Magnetization steps of spins 5/2 on a pair of butterflies sharing a wing tip

All 7 sites have spin s = 5/2. H = Σ J Sᵢ·Sⱼ over 10 bonds:
J = 1 on 1–2, 1–3, 1–4, 2–3, 2–4, 4–5, 4–6, 5–6, 5–7, 6–7
Bound the lowest energy E(S) of each total spin. With M the total Sᶻ, which M are provably the ground state's in H − hM?

Bounds on E(S) are rounded outwards (lower ones down, upper ones up), and the largest ε is rounded up. Gaps, steps and percentages come from the printed numbers.

The polarized state has E(35/2) = 10×6.25 = 62.5. A magnon Σ uᵢS⁻ᵢ lowers this by ε if εuᵢ = Σⱼ J sⱼ(uᵢ − uⱼ). Here Σⱼ J sⱼ is 7.5 on {1,2,5,6}, 5 on {3,7} and 10 on {4}, which leads to ε(ε − 10)²(ε² − 10ε + 25/2)(ε² − 20ε + 175/2) = 0. The largest ε is the top root of ε² − 20ε + 175/2, just under 13.5356. With each spin split into 2s spins 1/2, magnons are bosons whose hard cores and SᶻSᶻ repulsion (J > 0) only raise the energy, so E(35/2 − k) ≥ 62.5 − 13.5356k, and ε is the saturation field.

For S = 5/2, split H − 1.6M into solvable pieces, whose minima add up to a lower bound. S(A) sums the spins on the sites A, and a ⊗ b → c gives the sizes of two spins and of their sum. M′ is a piece's own M:
  0.2 S₄·S(1,2,5,6) is least at 5/2 ⊗ 10 → 15/2: 0.2×(−27.5) = −5.5
  0.3 S(1,2,3)² − 0.8M′ is least at spin 1/2: 0.3×0.75 − 0.8×(1/2) = −0.175; likewise S(5,6,7)²
  0.2 S(1,2,4)² is least at spin 1/2: 0.2×0.75 = 0.15; likewise S(4,5,6)²
  0.4 S(1,2)·S(3,4) − 0.8M′ is least at 5 ⊗ 5 → 1: 0.4×(−29) − 0.8×1 = −12.4; likewise S(4,7)·S(5,6)
Bonds in several pieces get their full J: 0.6 + 0.4 = 1 on 1–2, 1–3; 2×0.4 + 0.2 = 1 on 1–4 (and bonds equivalent by symmetry). The pieces' fields total 2×0.8 = 1.6 on every site. Subtract the squares' s(s+1) terms, 26.25. The sum is −5.5 − 2×0.175 + 2×0.15 − 2×12.4 − 26.25 = −56.6, so at M = S, E(S) ≥ −56.6 + 1.6S.

A moment bound minimizes ⟨H⟩ requiring only ⟨O†O⟩ ≥ 0 for spin polynomials O of a given degree (at degree 3, scalars and vectors on connected sites), and that S² acts as S(S+1) in the moments used. From degree 2 it also uses two facts about a sector's lowest state: ⟨[H, Sᵢ·Sⱼ×Sₖ]⟩ = 0, and ⟨[O, [H, O]]⟩ ≥ 0 for O = Σ c Sᵢ·Sⱼ. At S = 5/2 the sizes are 7 (<0.1 s), 61 (<0.1 s) and 182 (0.1 s) moments. Certified bounds on E(S), with the pieces retuned for each S:
S | multiplets | magnons ≥ | pieces ≥ | degree 1 ≥ | degree 2 ≥ | degree 3 ≥ | trial ≤
33/2 | 6 | 48.96 | 48.12 | 35.49 | 48.93 | 48.96 | 48.97
31/2 | 21 | 35.42 | 35.16 | 24.06 | 36.43 | 36.50 | 36.51
29/2 | 56 | 21.89 | 23.78 | 13.68 | 25.01 | 25.12 | 25.14
27/2 | 126 | 8.35 | 13.50 | 4.27 | 14.69 | 14.87 | 14.90
25/2 | 252 | −5.18 | 3.50 | −4.29 | 5.48 | 5.73 | 5.78
23/2 | 455 | −18.72 | −5.50 | −12.06 | −2.62 | −2.34 | −2.27
21/2 | 750 | −32.25 | −13.50 | −19.12 | −9.86 | −9.60 | −9.52
19/2 | 1140 | −45.79 | −21.39 | −25.48 | −16.39 | −16.13 | −16.06
17/2 | 1610 | −59.33 | −28.50 | −31.20 | −22.24 | −21.99 | −21.92
15/2 | 2121 | −72.86 | −34.36 | −36.27 | −27.44 | −27.21 | −27.14
13/2 | 2604 | −86.40 | −39.75 | −40.73 | −32.01 | −31.80 | −31.74
11/2 | 2975 | −99.93 | −44.50 | −44.57 | −35.96 | −35.78 | −35.73
9/2 | 3150 | −113.47 | −48.19 | −47.81 | −39.30 | −39.15 | −39.11
7/2 | 3060 | −127.00 | −50.67 | −50.45 | −42.02 | −41.92 | −41.89
5/2 | 2666 | −140.54 | −52.58 | −52.51 | −44.10 | −44.08 | −44.07
3/2 | 1974 | −154.07 | −53.00 | −52.24 | −44.32 | −44.26 | −43.98
1/2 | 1050 | −167.61 | −53.00 | −51.41 | −44.01 | −43.94 | −43.93

Relative to the spectrum's width, about 62.5 + 44.07 = 106.57, the worst gaps to the trial energies are 116% for magnons (at S = 1/2), 8.5% for pieces (at S = 9/2), 13% for degree 1 (at S = 33/2), 0.33% for degree 2 (at S = 23/2) and 0.26% for degree 3 (at S = 3/2).

M = S is lowest wherever its trial energy − hS is below the lower bound − hS′ of every other spin S′. That proves these steps below saturation:
  M = 5/2 between h = −44.07 + 44.26 = 0.19 and −41.92 + 44.07 = 2.15
  M = 7/2 between h = −41.89 + 44.08 = 2.19 and −39.15 + 41.89 = 2.74
  M = 9/2 between h = −39.11 + 41.92 = 2.81 and −35.78 + 39.11 = 3.33
  M = 11/2 between h = −35.73 + 39.15 = 3.42 and −31.8 + 35.73 = 3.93
  M = 13/2 between h = −31.74 + 35.78 = 4.04 and −27.21 + 31.74 = 4.53
  M = 15/2 between h = −27.14 + 31.8 = 4.66 and −21.99 + 27.14 = 5.15
  M = 17/2 between h = −21.92 + 27.21 = 5.29 and −16.13 + 21.92 = 5.79
  M = 19/2 between h = −16.06 + 21.99 = 5.93 and −9.6 + 16.06 = 6.46
  M = 21/2 between h = −9.52 + 16.13 = 6.61 and −2.34 + 9.52 = 7.18
  M = 23/2 between h = −2.27 + 9.6 = 7.33 and 5.73 + 2.27 = 8
  M = 25/2 between h = 5.78 + 2.34 = 8.12 and 14.87 − 5.78 = 9.09
  M = 27/2 between h = 14.9 − 5.73 = 9.17 and 25.12 − 14.9 = 10.22
  M = 29/2 between h = 25.14 − 14.87 = 10.27 and 36.5 − 25.14 = 11.36
  M = 31/2 between h = 36.51 − 25.12 = 11.39 and 48.96 − 36.51 = 12.45
  M = 33/2 between h = 48.97 − 36.5 = 12.47 and 62.5 − 48.97 = 13.53
The widest of these, at 1/7 of the full M, spans 14% of the saturation field. With the upper and lower bounds swapped, the same test shows that S = 1/2 is never lowest at any h ≥ 0. The table leaves M = 3/2 undecided.